The anatomy of a DQG certificate for disulfur dinitride (N₂S₂), (10e, 10o)

The model geometry is planar D2h, with these bond lengths in Å: N1–S1, N2–S1, N1–S2, N2–S2 1.65. Angle: N2–S1–N1 90°. H is the Coulomb Hamiltonian of 10 electrons in the 10 natural orbitals of a ¹Ag CASSCF/cc-pVDZ solution, with 18 inner orbitals (6 ag, 2 b₂g, 1 b₃g, 4 b₁u, 3 b₂u, 2 b₃u) kept full. This finite model is defined by its integrals in double precision, and its lower bounds say nothing about the continuum.

Orbitals (D2h labels; main atomic weights):
1 (ag): σ(N–S); S 3p 53%, N 2p 39%
2 (b₃g): σ(N–S); N 2p 54%, S 3p 44%
3 (b₁u): σ(N–S); S 3p 49%, N 2p 48%
4 (b₂u): σ(N–S); N 2p 72%, S 3p 21%
5 (b₁g): nonbonding π; N 2p 97%
6 (b₃u): π*(N–S); N 2p 65%, S 3p 33%
7 (ag): σ*(N–S); N 2p 34%, S 3p 33%
8 (b₁u): σ*(N–S); N 2p 43%, S 3p 34%
9 (b₃g): σ*(N–S); S 3p 54%, N 2p 43%
10 (b₂u): σ*(N–S); S 3p 55%, N 2s 17%, non-valence 15%

The determinant Φ with occupations |2222200000⟩ lies at −903.7988 hartree. E is H's lowest singlet eigenvalue, in millihartree (mEh) from there, and −E will be called the correlation energy. Which spin and symmetry blocks of the D, Q and G conditions carry the lower bound, and which squares hold its slack?

Energy bounds are rounded outwards (lower ones down, upper ones up). The gaps and percentages that follow come from the printed numbers, except the channels' shares in Φ and Ψ, which are rounded to add up to 100%.

⟨H⟩ is linear in the one- and two-electron density matrices (the moments), so its minimum under conditions that every state obeys is a lower bound, here certified in interval arithmetic. The minimizing moments are called the optimum. With annihilators a, occupations n = a†a and their total N, ⟨B†B⟩ ≥ 0 for any linear combination B of monomials aa (D), a†a† (Q) or a†a (G). For aaa (T1) or a†aa (T2), the three-electron terms cancel in ⟨B†B + BB†⟩ ≥ 0. T2′ is ⟨B†B + CC†⟩ ≥ 0, where C is of type a†aa and B adds single annihilators to it. The moments are spin-invariant, and obey the sum rules ⟨X(N − 10)⟩ = ⟨XS_z⟩ = 0 for X = 1 or a†a. So the 10 electrons form 15 singlet and 30 triplet pairs, as do the 10 holes. The singlet operators are P(p,q) = (a_p↑a_q↓ + a_q↑a_p↓)/√2, P(p,p) = a_p↑a_p↓ and C(p,q) = (a†_p↑a_q↑ + a†_p↓a_q↓)/√2, and the triplets are represented by R(p,q) = a_p↑a_q↑ and M(p,q) = a†_p↑a_q↓. Each condition thus splits into a singlet and a triplet channel, which are matrices with a row for each operator.

Full CI (2,584 ¹Ag functions) gives a state Ψ with the leading weights |2222200000⟩ 0.892, |2222020000⟩ 0.037, |2221111000⟩ 0.0091, |2212110010⟩ 0.0065, |2122110100⟩ 0.0063, |2112200110⟩ 0.0051 and occupations 1.983, 1.968, 1.968, 1.962, 1.892, 0.108, 0.035, 0.031, 0.029, 0.024. Ψ proves E ≤ −174.583 and is numerically exact, so a lower bound's gap to that is its own slack. DQG gives E ≥ −192.13 in 0.2 s, a gap of 17.547 mEh, or 10% of the correlation energy.

The multipliers found write H − L = Σ w B†B, with L the bound and w ≥ 0 in mEh, up to the sum rules and the spin average. So in Φ the squares add up to −L = 192.13 mEh. These are the largest, with the leading terms of each normalized B (all such details are uncertified).
block | terms of B that annihilate Φ | its other terms | w | ⟨B†B⟩ in Φ | product
G singlet B₂u | 0.40 C(4,7) − 0.34 C(5,6) + 0.29 C(2,8) + … | −0.17 C(6,5) + 0.09 C(7,4) − 0.08 C(9,3) + 0.07 C(8,2) + 0.05 C(10,1) | 1950 | 0.052 | 101
G singlet Ag | 0.55 C(1,7) + 0.48 C(2,9) + 0.46 C(4,10) + … | −0.10 C(8,3) + 0.09 C(9,2) + 0.09 C(5,5) + 0.08 C(10,4) + 0.08 C(7,1) + … | 1018 | 0.030 | 30.5
G triplet Ag | 0.58 M(1,7) + 0.49 M(2,9) + 0.46 M(4,10) + … | 0.07 M(8,3) − 0.07 M(10,4) − 0.06 M(7,1) − 0.06 M(9,2) | 526 | 0.017 | 8.94
G singlet B₂u | 0.81 C(5,6) + 0.27 C(1,4) + 0.25 C(7,10) + … | 0.14 C(6,5) + 0.07 C(9,3) − 0.06 C(7,4) − 0.05 C(8,2) + … | 201 | 0.030 | 6.03
That is 76% of the sum.

In Ψ they add up to the gap, and the bound would be exact if every B annihilated Ψ. These are the largest there.
block | terms of B that annihilate Φ | its other terms | w | ⟨B†B⟩ in Ψ | product
G singlet B₂u | 0.40 C(4,7) − 0.34 C(5,6) + 0.29 C(2,8) + … | −0.17 C(6,5) + 0.09 C(7,4) − 0.08 C(9,3) + 0.07 C(8,2) + 0.05 C(10,1) | 1950 | 0.00066 | 1.29
G singlet B₁u | 0.43 C(2,10) + 0.35 C(1,8) − 0.34 C(3,7) + … | 0.06 C(10,2) + 0.04 C(8,1) − 0.03 C(7,3) + 0.01 C(9,4) | 889 | 0.0011 | 0.978
G singlet B₂u | 0.81 C(5,6) + 0.27 C(1,4) + 0.25 C(7,10) + … | 0.14 C(6,5) + 0.07 C(9,3) − 0.06 C(7,4) − 0.05 C(8,2) + … | 201 | 0.0041 | 0.824
G singlet Ag | 0.55 C(1,7) + 0.48 C(2,9) + 0.46 C(4,10) + … | −0.10 C(8,3) + 0.09 C(9,2) + 0.09 C(5,5) + 0.08 C(10,4) + 0.08 C(7,1) + … | 1018 | 0.00074 | 0.753
That is 22% of the sum.

Each channel's share of those two sums, over all its squares before rounding, and the bound without it:
channel | rows | in Φ | in Ψ | E ≥ without it | factor on the gap
D singlet | 55 | 4% | 5% | −197.4 | ×1.30
D triplet | 45 | < 1% | 4% | −192.67 | ×1.03
Q singlet | 55 | 4% | 4% | −196.8 | ×1.27
Q triplet | 45 | < 1% | 3% | −192.71 | ×1.03
G singlet | 100 | 79% | 68% | −1835 | ×94.6
G triplet | 100 | 13% | 16% | −212.7 | ×2.17

Without the G singlet, the optimum violates G, for example on orbitals 5 [nonbonding π] and 6 [π*(N–S)]. Take B₁ = a†₅↑a₆↑ and B₂ = a†₅↓a₆↓.
rounded mean of | Ψ | optimum
B₁†B₁ = (1−n₅↑)n₆↑ = n₆↑ − n₅↑n₆↑ | 0.053 | −0.068
B₂†B₂ = (1−n₅↓)n₆↓ = n₆↓ − n₅↓n₆↓ | 0.053 | −0.068
B₁†B₂ = a†₆↑a₅↑a†₅↓a₆↓ = −a†₅↓a†₆↑a₆↓a₅↑ | 0.011 | −0.230
The last column's −0.068 for B₁ is already impossible, and the cross term makes it worse. For B = B₁ + B₂, ⟨B†B⟩ = −0.068 − 0.068 − 2×0.230 = −0.596, against 0.128 in Ψ.

Without the G triplet, the optimum violates G, for example on orbitals 1 [σ(N–S)], 5 [nonbonding π], 6 [π*(N–S)] and 10 [σ*(N–S)]. Take B₁ = a†₆↑a₅↓, B₂ = a†₅↑a₆↓ and B₃ = a†₁↑a₁₀↓.
rounded mean of | Ψ | optimum
B₁†B₁ = n₅↓(1−n₆↑) = n₅↓ − n₅↓n₆↑ | 0.934 | 0.928
B₂†B₂ = (1−n₅↑)n₆↓ = n₆↓ − n₅↑n₆↓ | 0.042 | 0.047
B₃†B₃ = (1−n₁↑)n₁₀↓ = n₁₀↓ − n₁↑n₁₀↓ | 0.002 | 0.006
B₁†B₂ = a†₅↓a₆↑a†₅↑a₆↓ = −a†₅↑a†₅↓a₆↓a₆↑ | 0.194 | 0.213
B₁†B₃ = a†₅↓a₆↑a†₁↑a₁₀↓ = −a†₁↑a†₅↓a₁₀↓a₆↑ | −0.012 | −0.062
B₂†B₃ = a†₆↓a₅↑a†₁↑a₁₀↓ = −a†₁↑a†₆↓a₁₀↓a₅↑ | −0.004 | −0.005
For B = B₁ − 3B₂ + 3B₃, the last column gives ⟨B†B⟩ = 0.928 + 9×0.047 + 9×0.006 − 6×0.213 − 6×0.062 + 18×0.005 = −0.155, against 0.166 in Ψ.

Without the D singlet, the optimum violates D, for example on orbitals 5 [nonbonding π], 6 [π*(N–S)] and 10 [σ*(N–S)]. Take B₁ = a₅↓a₅↑, B₂ = a₆↓a₆↑ and B₃ = a₁₀↓a₁₀↑.
rounded mean of | Ψ | optimum
B₁†B₁ = n₅↑n₅↓ | 0.933 | 0.933
B₂†B₂ = n₆↑n₆↓ | 0.041 | 0.046
B₃†B₃ = n₁₀↑n₁₀↓ | 0.004 | 0.006
B₁†B₂ = a†₅↑a†₅↓a₆↓a₆↑ | −0.194 | −0.207
B₁†B₃ = a†₅↑a†₅↓a₁₀↓a₁₀↑ | −0.007 | −0.040
B₂†B₃ = a†₆↑a†₆↓a₁₀↓a₁₀↑ | 0.002 | −0.020
For B = B₁ + 3B₂ + 3B₃, the last column gives ⟨B†B⟩ = 0.933 + 9×0.046 + 9×0.006 − 6×0.207 − 6×0.040 − 18×0.020 = −0.441, against 0.168 in Ψ.

Without the Q singlet, the optimum violates Q, for example on orbitals 1 [σ(N–S)], 5 [nonbonding π] and 6 [π*(N–S)]. Take B₁ = a†₆↑a†₆↓, B₂ = a†₅↑a†₅↓ and B₃ = a†₁↑a†₁↓.
rounded mean of | Ψ | optimum
B₁†B₁ = (1−n₆↑)(1−n₆↓) = 1 − n₆↑ − n₆↓ + n₆↑n₆↓ | 0.933 | 0.931
B₂†B₂ = (1−n₅↑)(1−n₅↓) = 1 − n₅↑ − n₅↓ + n₅↑n₅↓ | 0.041 | 0.048
B₃†B₃ = (1−n₁↑)(1−n₁↓) = 1 − n₁↑ − n₁↓ + n₁↑n₁↓ | 0.002 | −0.003
B₁†B₂ = a₆↓a₆↑a†₅↑a†₅↓ = a†₅↑a†₅↓a₆↓a₆↑ | −0.194 | −0.207
B₁†B₃ = a₆↓a₆↑a†₁↑a†₁↓ = a†₁↑a†₁↓a₆↓a₆↑ | −0.003 | −0.031
B₂†B₃ = a₅↓a₅↑a†₁↑a†₁↓ = a†₁↑a†₁↓a₅↓a₅↑ | 0.001 | −0.010
The last column's −0.003 for B₃ is already impossible, and the cross terms make it worse. For B = B₁ + 3B₂ + 3B₃, ⟨B†B⟩ = 0.931 + 9×0.048 − 9×0.003 − 6×0.207 − 6×0.031 − 18×0.010 = −0.272, against 0.156 in Ψ.

Without the Q triplet, the optimum violates Q, for example on orbitals 1, 4 [σ(N–S)] and 7, 10 [σ*(N–S)]. Take B₁ = a†₄↑a†₁₀↑ and B₂ = a†₁↑a†₇↑.
rounded mean of | Ψ | optimum
B₁†B₁ = (1−n₄↑)(1−n₁₀↑) = 1 − n₄↑ − n₁₀↑ + n₄↑n₁₀↑ | 0.0135 | 0.0104
B₂†B₂ = (1−n₁↑)(1−n₇↑) = 1 − n₁↑ − n₇↑ + n₁↑n₇↑ | 0.0049 | 0.0022
B₁†B₂ = a₁₀↑a₄↑a†₁↑a†₇↑ = a†₁↑a†₇↑a₁₀↑a₄↑ | −0.0062 | −0.0058
In the last column the cross term's size exceeds the Cauchy–Schwarz limit √(0.0104×0.0022) = 0.0048. For B = B₁ + 2B₂, ⟨B†B⟩ = 0.0104 + 4×0.0022 − 4×0.0058 = −0.0040, against 0.0083 in Ψ.

Dropping a single symmetry block of G gives these lower bounds, and factors on the gap.
symmetry | rows | singlet | triplet
Ag | 18 | −434 (×14.8) | −201.9 (×1.56)
B₁g | 8 | −194.7 (×1.15) | −192.13 (×1.00)
B₂g | 8 | −193.63 (×1.09) | −192.13 (×1.00)
B₃g | 16 | −211.7 (×2.12) | −192.94 (×1.05)
Au | 8 | −193.52 (×1.08) | −192.13 (×1.00)
B₁u | 16 | −249.7 (×4.28) | −195.4 (×1.19)
B₂u | 18 | −1214 (×59.2) | −206.1 (×1.80)
B₃u | 8 | −194.29 (×1.12) | −192.13 (×1.00)

Adding three-index channels to DQG, one at a time:
added | rows | E ≥ | gap closed | seconds
T1 doublet | 330 | −182.58 | 54% | 0.3
T1 quartet | 120 | −189.24 | 16% | 0.2
T2′ doublet | 1010 | −175.680 | 94% | 2.0
T2′ quartet | 450 | −182.57 | 54% | 0.4
all four | 1910 | −175.680 | 94% | 2.8